How much do the electrons of Ag⁵⁺ repel?

Ag⁵⁺ (molybdenum-like silver) has 42 electrons and a fixed nucleus, with H = Σᵢ(−½∇ᵢ² − 47/rᵢ) + W (continuum, nonrelativistic, atomic units), where W sums 1/rᵢⱼ over 861 pairs. Bound ⟨W⟩ and ⟨Σ1/rᵢ⟩ in an exact ground state, of energy E.

Bounds are rounded outwards (lower ones down, upper ones up). The gap and percentages come from the printed numbers.

The Hartree–Fock determinant [Kr] 4d⁶ ⁵D gives E ≤ −5191. So for any number t, a lower bound L on H + tW gives, in the ground state, t⟨W⟩ ≥ L − E ≥ L + 5191. Smearing the 42 electrons to Gaussians of width s lowers their repulsion, and their difference from a screening charge (charges q shaped like exp(−r²/a²)) has a positive Coulomb energy. Dropping that square gives Onsager's inequality W ≥ Σᵢu(rᵢ) − D, with u(r) = maxₛ[Σq erf(r/√(a² + s²))/r − 1/(√(2π)s)] and D = ΣΣqq′/√(π(a² + a′²)). That leaves independent electrons, whose lowest levels we add up. At t = 0, (q, a) = (1.8, 0.032), (6.5, 0.097), (17.2, 0.28), (16.3, 0.84) gives D ≤ 1978.85 (the unrounded sum of self-energies near 40.4, 174, 422, 126 and cross terms near 129, 124, 39.4, 426, 141, 357). At a few radii, with one term for each Gaussian and the smeared electron's self-energy last, adding the terms as rounded:

r | best s | u(r) | screened charge 47 − ru
0.02 | 0.023 | 47 + 73 + 69 + 22 − 17 = 194 | 43.1
0.05 | 0.031 | 32.0 + 66.6 + 68.2 + 21.9 − 12.9 = 175.8 | 38.2
0.1 | 0.047 | 17.8 + 52.7 + 65.6 + 21.8 − 8.5 = 149.4 | 32.1
0.2 | 0.079 | 9.0 + 31.7 + 57.5 + 21.4 − 5.0 = 114.6 | 24.1
0.5 | 0.17 | 3.60 + 13.00 + 33.34 + 19.26 − 2.35 = 66.85 | 13.6
1 | 0.35 | 1.80 + 6.50 + 17.17 + 14.34 − 1.14 = 38.67 | 8.3
2 | 0.80 | 0.90 + 3.25 + 8.59 + 8.03 − 0.50 = 20.27 | 6.5

Lower bounds on the filled levels of −½∇² − 47/r + u are 1s² −918.29, 2s² −137.50, 2p⁶ −129.11, 3s² −28.54, 3p⁶ −25.01, 3d¹⁰ −18.29, 4s² −6.80, 4p⁶ −5.61, 4d⁶ −3.57, so E ≥ −3344.96 − 1978.85 ≥ −5324. That gap, 133 or 2.6% of the upper bound's size, gets divided by t, so t can't be small, while a large t distorts the atom.

The ground state's kinetic energy is |E| (virial theorem), so rescaling it gives the sharper 2|E| − t⟨W⟩ ≤ 2√(|E||L|). As |E| − √(|E||L|) grows with |E| here, 5191 may stand for |E|. The table shows both versions.

t | L | ⟨W⟩, plain | ⟨W⟩, rescaled
−1 | −7594 | ≤ 2403 | ≤ 2176
−0.95 | −7459 | ≤ 2388 | ≤ 2172
−0.7 | −6818 | ≤ 2325 | ≤ 2167
−0.5 | −6345 | ≤ 2308 | ≤ 2193
−0.3 | −5908 | ≤ 2390 | ≤ 2313
−0.2 | −5703 | ≤ 2560 | ≤ 2500
−0.1 | −5509 | ≤ 3180 | ≤ 3133
0.1 | −5151 | ≥ 400 | ≥ 400
0.2 | −4992 | ≥ 995 | ≥ 1004
0.3 | −4848 | ≥ 1143 | ≥ 1162
0.5 | −4598 | ≥ 1186 | ≥ 1221
0.7 | −4404 | ≥ 1124 | ≥ 1170
1 | −4159 | ≥ 1032 | ≥ 1089

At t = −0.7, with u and D multiplied by 0.3, (q, a) = (1.6, 0.03), (5.5, 0.084), (16.2, 0.2), (18.6, 0.48) gives 0.3D ≤ 800.62 (the unrounded sum of self-energies near 10.2, 43.1, 157, 86.3 and cross terms near 33.4, 43.4, 20.9, 139, 71.1, 196) and, per electron, the lower bounds 1s² −1037.79, 2s² −225.76, 2p⁶ −222.64, 3s² −88.25, 3p⁶ −86.64, 3d¹⁰ −83.63, 4s² −45.71, 4p⁶ −44.91, 4d⁶ −43.45, so H + tW ≥ −6017.16 − 800.62 ≥ −6818. Hence ⟨W⟩ ≤ 2(5191 − √(5191 × 6818))/(−0.7) ≤ 2167.

At t = 0.5, with u and D multiplied by 1.5, (q, a) = (2.3, 0.036), (7.6, 0.12), (17.8, 0.4), (6, 2.2) gives 1.5D ≤ 1943.23 (the unrounded sum of self-energies near 87.9, 288, 474, 9.79 and cross terms near 236, 173, 10.6, 548, 35.0, 80.8) and, per electron, the lower bounds 1s² −871.82, 2s² −108.66, 2p⁶ −97.79, 3s² −13.08, 3p⁶ −9.28, 3d¹⁰ −2.40, 4s² −0.47, 12 at the edge of the continuum −0.01, so H + tW ≥ −2654.60 − 1943.23 ≥ −4598. Hence ⟨W⟩ ≥ 2(5191 − √(5191 × 4598))/0.5 ≥ 1221.

So 1221 ≤ ⟨W⟩ ≤ 2167, around the determinant's 1866. The width is 51% of that value and 7.1 times the energy gap, and rescaling removed 16% of the plain interval. The virial theorem also gives 47⟨Σ1/rᵢ⟩ = ⟨W⟩ + 2|E|, so ⟨Σ1/rᵢ⟩ is between (1221 + 10382)/47 ≥ 246 and (2167 + 10648)/47 ≤ 273. The determinant has 2 × 46.5 + 2 × 10.6 + 6 × 10.6 + 2 × 3.8 + 6 × 3.7 + 10 × 3.5 + 2 × 1.5 + 6 × 1.4 + 6 × 1.1 ≈ 261, subshell by subshell. The ratio of repulsion to nuclear attraction, ⟨W⟩/(⟨W⟩ + 2|E|), lies between 0.102 and 0.173.